Orientation of ²³Na⁷⁹Br in 15 kV/cm

Treat ²³Na⁷⁹Br as a rigid linear rotor with B = 4.474 GHz. A static field of 15 kV/cm acts on its dipole of 8.83 D (B3LYP/def2-TZVPPD). The coupling is 0.5034 GHz per D·kV/cm. In units of B, rounded, with constants dropped and nuclear spin ignored,

H = J² − 14.9 cos θ,

where θ is the angle between axis and field. The angular momentum J has projection M = 3 on the field. Bound the lowest energy E in this sector, and its ⟨cos θ⟩. All claims are about this model, not about experiment.

Bounds, including derived ones and the tabulated min U and max U, are rounded outwards (lower ones down, upper ones up). Slacks come from the printed numbers.

Put c = cos θ and write the state's θ dependence as (1 − c²)^(3/2)f(c). Then H takes f to −(1 − c²)f″ + 8cf′ + (12 − 14.9c)f. Dropping the derivatives gives E ≥ −2.90, from c = 1. The field-free state f = 1 has ⟨c⟩ = 0 and ⟨c²⟩ = 1/9, so E ≤ 12.000.

For f = exp(∫W dc) the local energy is

U = 12 − 14.9c + 8cW − (1 − c²)(W′ + W²),

and Barta's inequalities put E between its least and greatest values on [−1, 1]. The least is concave in W, so finding a good polynomial W is a convex problem.

W = 1.6 gives U = 9.44 − 2.1c + 2.56c², with minimum 9.009 at c = 0.41.

W = 1.7254 − 0.213c gives U ≈ 9.23599 − 0.36178c + 1.01464c² − 0.73502c³ + 0.04537c⁴, with minima 9.1976 at c = 0.24 and 9.1992 at c = 1.

W = 1.75024 − 0.295c + 0.067c² gives U ≈ 9.23166 + 0.000562c + 0.086783c² − 0.323112c³ + 0.317068c⁴ − 0.03953c⁵ + 0.004489c⁶, with minima 9.23166 at c = −0.003 and 9.23158 at c = 0.57.

In the table, Ritz's upper bound uses a polynomial f of one degree more than W. Degree 25 gives E ≤ 9.23463247, which is 2.77 below the field-free state's energy. Slack is the distance from min U up to that bound, relative to 2.77. The moments are those of the dual optimum, an uncertified distribution on the lowest points of U.

degree of W | min U | slack | max U | Ritz | ⟨c⟩ | ⟨c²⟩ | time
0 | 9.00 | 8.5% | 14.1 | 9.63 | 0.355 | 0.126 | 30 ms
1 | 9.197 | 1.4% | 11.4 | 9.262 | 0.342 | 0.184 | 50 ms
2 | 9.2315 | 0.11% | 10.01 | 9.23551 | 0.339 | 0.193 | 60 ms
3 | 9.23394 | 0.025% | 9.61 | 9.234648 | 0.338 | 0.193 | 90 ms
5 | 9.234611 | 0.00078% | 9.296 | 9.23463248 | 0.338 | 0.194 | 100 ms
7 | 9.23463168 | 2.9×10⁻⁵% | 9.2434 | 9.23463247 | 0.338 | 0.194 | 200 ms

The state of degree 25 has ⟨c⟩ = 0.338 and ⟨c²⟩ = 0.194. Altogether 9.23463168 ≤ E ≤ 9.23463247, or about 41.32 GHz for ²³Na⁷⁹Br. Barta's lower bound is closer than Ritz's upper one at degree 0. The constant W = 14.9/8 would make U flat, and the bound exact, if the cos²θ coupling were W² ≈ 3.47 in place of 0.

E is concave in the coupling x = 14.9 of cos θ, with slope −⟨cos θ⟩. Lower bounds on either side (each from its own W), with the Ritz bound at x (rounded up), therefore enclose the slope. W of degree 0 gives E ≥ 10.01 at x = 11.9 and E ≥ 7.88 at 17.9, so (10.01 − 9.24)/3 ≤ ⟨cos θ⟩ ≤ (9.24 − 7.88)/3, or 0.25 ≤ ⟨cos θ⟩ ≤ 0.46. W of degree 1 gives E ≥ 10.14 at x = 11.9 and E ≥ 8.1 at 17.9, so (10.14 − 9.24)/3 ≤ ⟨cos θ⟩ ≤ (9.24 − 8.1)/3, or 0.300 ≤ ⟨cos θ⟩ ≤ 0.380. W of degree 7 gives E ≥ 9.2380123 at x = 14.89 and E ≥ 9.2312494 at 14.91, so (9.2380123 − 9.2346325)/0.01 ≤ ⟨cos θ⟩ ≤ (9.2346325 − 9.2312494)/0.01, or 0.33798 ≤ ⟨cos θ⟩ ≤ 0.33831. The mean dipole of ²³Na⁷⁹Br along the field is between 2.9843 and 2.9873 D.

Gaps and ratios use the printed bounds unless stated. Intermediate decimals and uncertified values are each rounded from full precision. The final lower bound is the table's at degree 7.